Sum-rule bounds on the polarizability of XeH₂

XeH₂ is linear, in the order H–Xe–H along z. It has Xe–H = 1.89 Å. Ĥ is the Coulomb Hamiltonian of 10 electrons (18 more are frozen) in 10 orbitals: 3σg² 2σu² 2πu⁴ 4σg² of Hartree–Fock (RHF) in def2-TZVPD (whose core potential replaces a further 28 electrons, not counted in the labels), and the 5 virtual combinations spanning their coupled response to an electric field along z. Its rounded integrals define a finite-basis problem, not the continuum one. Energies are in Eh, with totals counted from E(RHF) = −329.224 Eh. The Fock levels are 3σg −1.076, 2σu −0.612, 2πu −0.508, 4σg −0.309, v₁ 0.063, v₂ 0.194, v₃ 0.298 and v₄ 0.509. Percentages are uncertified weights of vectors in excitations i → a of the RHF determinant (only the largest are listed).

ψ is the lowest of 2640 ¹Ag states (in D₂h). An excited state n, at ω above it, has strength s = |⟨n|Z|ψ⟩|², where Z sums the electrons' coordinates. Bound α_zz = 2Σs/ω in atomic units, from the sums m_k = Σsωᵏ, which are expectation values in ψ, and a sharp floor under ω. Bounds are rounded outwards. Widths are taken from the printed bounds; other table entries, intermediate steps and diagnostics use unrounded values.

Z takes ψ into 2540 excited ¹B₁u states, as 74% 4σg → v₁ and 17% 2πu → v₂. The lowest (90% 4σg → v₁) has ω ≥ Δ = 0.223. Both ψ and Δ come from an untimed diagonalization, and are then verified. The sums are m₀ = 13.9033, m₁ = 4.62241, m₂ = 1.97580 and m₃ = 1.08564. Putting every ω at Δ gives Unsöld's α_zz ≤ 2m₀/Δ = 27.807/0.223 ≈ 125. The mean is a₁ = m₁/m₀ = 0.33247, so by convexity α_zz ≥ 27.807/0.33247 ≈ 83.6. With the variance b₁² = m₂/m₀ − a₁² ≈ 0.03157, the worst case is a 2×2 matrix with elements a₁, b₁ and a* that has one level at Δ. That needs a* = 0.223 + 0.03157/(0.33247 − 0.223) ≈ 0.5114, so α_zz ≤ 27.807/(0.33247 − 0.03157/0.5114) ≈ 102.8. From m₃ the true element is a₂ ≈ 0.6442, and 27.807/(0.33247 − 0.03157/0.6442) ≈ 98.0 is a lower bound again. In general the sums through m_2k fix k Lanczos steps, and α_zz = 2m₀/(a₁ − b₁²/(a₂ − b₂²/…)). As the derivatives of 1/ω alternate in sign, this is too low when cut off after a_k (Gauss), and too high when closed by the a* that puts a pole at Δ (Radau):
k | a_k | b_k | a* | α_zz ≥ | ≤ | width/middle
1 | 0.3325 | 0.1777 | 0.5114 | 83.6 | 102.8 | 21%
2 | 0.6442 | 0.3217 | 1.002 | 98.0 | 101.5 | 3.5%
3 | 1.425 | 0.6905 | 1.351 | 100.30 | 101.19 | 0.88%
4 | 1.854 | 0.8151 | 1.546 | 100.88 | 101.12 | 0.24%
5 | 2.174 | 0.9006 | 1.513 | 101.032 | 101.102 | 0.069%
6 | 2.323 | 0.9680 | 1.380 | 101.071 | 101.094 | 0.023%

The 6 steps take 24 ms. At k = 2, Gauss puts the rounded strengths 11.54 at 0.252 and 2.37 at 0.725, and Radau 9.63 at 0.223, 4.12 at 0.555 and 0.16 at 1.201. The uncertified spectrum's main lines are 9.48 at 0.224 (90% 4σg → v₁), 3.00 at 0.485 (81% 2πu → v₂) and 0.561 at 0.671 (34% 2σu → v₃). Radau's pole at Δ gives 85% of its bound, and the real level 84% of α_zz. The upper side has 11% of the unrounded slack. The oscillator strengths sum to 2m₁ = 9.24, against 10 active electrons.

For comparison, coupled Hartree–Fock with all explicit electrons and all of def2-TZVPD gives α_zz = 100 (uncertified). At a frequency ν < 0.223, 2/ω becomes 1/(ω − ν) + 1/(ω + ν). At k = 6, the ν² coefficient of α_zz lies in [1751.8, 1756.9], and α_zz(ν) in:
ν | k = 1 | k = 2 | k = 6
0.067 | [87.1, 111.9] | [105.1, 110.3] | [109.685, 109.739]
0.13 | [98.7, 149.9] | [131, 147] | [145.25, 145.57]
0.2 | [131, 476] | [254, 459] | [436, 450]

Changing Xe–H from 1.89 Å, with new orbitals:
Xe–H | Δ | m₀ | a₁ | b₁ | α_zz at k = 1 | at k = 6
1.60 Å | 0.244 | 11.86 | 0.3770 | 0.176 | [62.9, 76.1] | [74.821, 74.835]
2.20 Å | 0.198 | 14.89 | 0.2937 | 0.177 | [101, 128] | [125.485, 125.511]

So α_zz rises at each step from 1.60 Å to 2.20 Å.